Traces of powers of H for the XY model in a field on an open chain of three sites

Each site has a spin ½ with Pauli matrices X, Y, Z, and a string is a product of these. From symmetries and four moments of the spectrum, bound the lowest eigenvalue E₀ of
  (a) H = −3X₁X₂ − 3X₂X₃ + Y₁Y₂ + Y₂Y₃ − 2Z₁ − Z₂ − 2Z₃
  (b) H = −X₁X₂ − X₂X₃ − 3Y₁Y₂ − 3Y₂Y₃ − 3X₁ − 4X₂ − 3X₃
  (c) H = X₁X₂ + X₂X₃ + 4Y₁Y₂ + 4Y₂Y₃ − 5X₁ − 5X₂ − 5X₃

Bounds are rounded outwards (lower ones down, upper ones up). Percentages come from the rounded numbers as printed.

(a) Let τ be the trace divided by 8, which picks out the constant term. Then τ(H) = 0 and τ(H²) = 9 + 9 + 1 + 1 + 4 + 1 + 4 = 29. The commuting pairs give
  2(−3X₁X₂)(−3X₂X₃) = 18X₁X₃
  2(−3X₁X₂)(Y₁Y₂) = 6Z₁Z₂
  2(−3X₁X₂)(−2Z₃) = 12X₁X₂Z₃
  2(−3X₂X₃)(Y₂Y₃) = 6Z₂Z₃
  2(−3X₂X₃)(−2Z₁) = 12Z₁X₂X₃
  2(Y₁Y₂)(Y₂Y₃) = 2Y₁Y₃
  2(Y₁Y₂)(−2Z₃) = −4Y₁Y₂Z₃
  2(Y₂Y₃)(−2Z₁) = −4Z₁Y₂Y₃
  2(−2Z₁)(−Z₂) = 4Z₁Z₂
  2(−2Z₁)(−2Z₃) = 8Z₁Z₃
  2(−Z₂)(−2Z₃) = 4Z₂Z₃
so H² = 29 + 18X₁X₃ + 10Z₁Z₂ + 12X₁X₂Z₃ + 10Z₂Z₃ + 12Z₁X₂X₃ + 2Y₁Y₃ − 4Y₁Y₂Z₃ − 4Z₁Y₂Y₃ + 8Z₁Z₃. Pairing equal strings, τ(H³) = 0 and τ(H⁴) = 29² + 18² + 10² + 12² + 10² + 12² + 2² + 4² + 4² + 8² = 1753.

By Samuelson's inequality, a value taken by a fraction w of a list is within √(variance·(1/w − 1)) of its mean. With w = 1/8, E₀ ≥ −√(29·7) = −√203 ≥ −14.2479.

The string X₁Y₂X₃ anticommutes with every term, so −E₀ is a level of equal multiplicity, and E₀² fills at least 1/4 of the spectrum of H². For H², the variance is τ(H⁴) − τ(H²)². Here the mean is 29 and the variance is 1753 − 841 = 912. So E₀² ≤ 29 + √(912·3) = 29 + 12√19, and E₀ ≥ −9.0171.

The best mixed state proportional to (H − b)² has as its energy the lower root of τ(H²)x² − τ(H³)x − τ(H²)². From 29x² − 841 = 0, E₀ ≤ −√29 ≤ −5.3851. To do better, take the state (unnormalized, with Z = 1 on ↑):
  7|↑↑↑⟩ + 3|↑↓↓⟩ + |↓↑↓⟩ + 3|↓↓↑⟩ on sites 1, 2 and 3, with ⟨Z₁⟩ = ⟨Z₃⟩ = ⟨X₁X₂⟩ = ⟨X₂X₃⟩ = 12/17, ⟨Z₂⟩ = 8/17, ⟨Y₁Y₂⟩ = ⟨Y₂Y₃⟩ = −9/17
This gives ⟨H⟩ = −3·(12/17) − 3·(12/17) − 9/17 − 9/17 − 2·(12/17) − 8/17 − 2·(12/17) = −146/17 ≤ −8.5882.

Hence −9.0171 ≤ E₀ ≤ −8.5882, a gap of 5.0% of the trial energy's depth below the spectrum's mean (at 0). Numerically (uncertified) E₀ ≈ −8.5939, so the lower bound has 99% of the slack.

(b) Here τ(H²) = 1 + 1 + 9 + 9 + 9 + 16 + 9 = 54. The commuting pairs give
  2(−X₁X₂)(−X₂X₃) = 2X₁X₃
  2(−X₁X₂)(−3Y₁Y₂) = −6Z₁Z₂
  2(−X₁X₂)(−3X₁) = 6X₂
  2(−X₁X₂)(−4X₂) = 8X₁
  2(−X₁X₂)(−3X₃) = 6X₁X₂X₃
  2(−X₂X₃)(−3Y₂Y₃) = −6Z₂Z₃
  2(−X₂X₃)(−3X₁) = 6X₁X₂X₃
  2(−X₂X₃)(−4X₂) = 8X₃
  2(−X₂X₃)(−3X₃) = 6X₂
  2(−3Y₁Y₂)(−3Y₂Y₃) = 18Y₁Y₃
  2(−3Y₁Y₂)(−3X₃) = 18Y₁Y₂X₃
  2(−3Y₂Y₃)(−3X₁) = 18X₁Y₂Y₃
  2(−3X₁)(−4X₂) = 24X₁X₂
  2(−3X₁)(−3X₃) = 18X₁X₃
  2(−4X₂)(−3X₃) = 24X₂X₃
so H² = 54 + 20X₁X₃ − 6Z₁Z₂ + 12X₂ + 8X₁ + 12X₁X₂X₃ − 6Z₂Z₃ + 8X₃ + 18Y₁Y₃ + 18Y₁Y₂X₃ + 18X₁Y₂Y₃ + 24X₁X₂ + 24X₂X₃. Pairing equal strings, τ(H³) = −24 − 24 − 3·8 − 4·12 − 3·8 = −144 and τ(H⁴) = 54² + 20² + 6² + 12² + 8² + 12² + 6² + 8² + 18² + 18² + 18² + 24² + 24² = 5928.

With w = 1/8, E₀ ≥ −√(54·7) = −3√42 ≥ −19.4423.

The same inequality holds for the spectrum of (H − 2)². For (H − a)², the mean is τ(H²) + a² and the variance is τ(H⁴) − τ(H²)² − 4aτ(H³) + 4a²τ(H²). Here the mean is 54 + 4 = 58 and the variance is 5928 − 2916 + 1152 + 864 = 5028. So (E₀ − 2)² ≤ 58 + √(5028·7) = 58 + 2√8799, and E₀ ≥ −13.6719.

From 54x² + 144x − 2916 = 0, E₀ ≤ −8.8017. To do better, take the state:
  2|↑↑↑⟩ + 4|↑↑↓⟩ + 5|↑↓↑⟩ + 4|↑↓↓⟩ + 4|↓↑↑⟩ + 5|↓↑↓⟩ + 4|↓↓↑⟩ + 2|↓↓↓⟩ on sites 1, 2 and 3, with ⟨X₁⟩ = ⟨X₃⟩ = ⟨X₁X₂⟩ = ⟨X₂X₃⟩ = 56/61, ⟨X₂⟩ = 52/61, ⟨Y₁Y₂⟩ = ⟨Y₂Y₃⟩ = 24/61
This gives ⟨H⟩ = −56/61 − 56/61 − 3·(24/61) − 3·(24/61) − 3·(56/61) − 4·(52/61) − 3·(56/61) = −800/61 ≤ −13.1147.

Hence −13.6719 ≤ E₀ ≤ −13.1147, a gap of 4.2% of the trial energy's depth below the spectrum's mean (at 0). Numerically E₀ ≈ −13.1202, so the lower bound has over 99% of the slack.

(c) Here τ(H²) = 1 + 1 + 16 + 16 + 25 + 25 + 25 = 109. The commuting pairs give
  2(X₁X₂)(X₂X₃) = 2X₁X₃
  2(X₁X₂)(4Y₁Y₂) = −8Z₁Z₂
  2(X₁X₂)(−5X₁) = −10X₂
  2(X₁X₂)(−5X₂) = −10X₁
  2(X₁X₂)(−5X₃) = −10X₁X₂X₃
  2(X₂X₃)(4Y₂Y₃) = −8Z₂Z₃
  2(X₂X₃)(−5X₁) = −10X₁X₂X₃
  2(X₂X₃)(−5X₂) = −10X₃
  2(X₂X₃)(−5X₃) = −10X₂
  2(4Y₁Y₂)(4Y₂Y₃) = 32Y₁Y₃
  2(4Y₁Y₂)(−5X₃) = −40Y₁Y₂X₃
  2(4Y₂Y₃)(−5X₁) = −40X₁Y₂Y₃
  2(−5X₁)(−5X₂) = 50X₁X₂
  2(−5X₁)(−5X₃) = 50X₁X₃
  2(−5X₂)(−5X₃) = 50X₂X₃
so H² = 109 + 52X₁X₃ − 8Z₁Z₂ − 20X₂ − 10X₁ − 20X₁X₂X₃ − 8Z₂Z₃ − 10X₃ + 32Y₁Y₃ − 40Y₁Y₂X₃ − 40X₁Y₂Y₃ + 50X₁X₂ + 50X₂X₃. Pairing equal strings, τ(H³) = 50 + 50 − 5·(−10) − 5·(−20) − 5·(−10) = 300 and τ(H⁴) = 109² + 52² + 8² + 20² + 10² + 20² + 8² + 10² + 32² + 40² + 40² + 50² + 50² = 24937.

With w = 1/8, E₀ ≥ −√(109·7) = −√763 ≥ −27.6225.

The same inequality holds for the spectrum of (H − 11/2)². Here the mean is 109 + 121/4 = 557/4 and the variance is 24937 − 11881 − 6600 + 13189 = 19645. So (E₀ − 11/2)² ≤ 557/4 + √(19645·7) = 557/4 + √137515, and E₀ ≥ −17.085.

From 109x² − 300x − 11881 = 0, E₀ ≤ −9.1544. To do better, take the state:
  6|↑↑↑⟩ + 5|↑↑↓⟩ + 2|↑↓↑⟩ + 5|↑↓↓⟩ + 5|↓↑↑⟩ + 2|↓↑↓⟩ + 5|↓↓↑⟩ + 6|↓↓↓⟩ on sites 1, 2 and 3, with ⟨X₁⟩ = ⟨X₃⟩ = ⟨X₁X₂⟩ = ⟨X₂X₃⟩ = 8/9, ⟨X₂⟩ = 37/45, ⟨Y₁Y₂⟩ = ⟨Y₂Y₃⟩ = −4/9
This gives ⟨H⟩ = 8/9 + 8/9 + 4·(−4/9) + 4·(−4/9) − 5·(8/9) − 5·(37/45) − 5·(8/9) = −133/9 ≤ −14.7777.

Hence −17.085 ≤ E₀ ≤ −14.7777, a gap of 16% of the trial energy's depth below the spectrum's mean (at 0). Numerically E₀ ≈ −14.7798, so the lower bound has over 99% of the slack.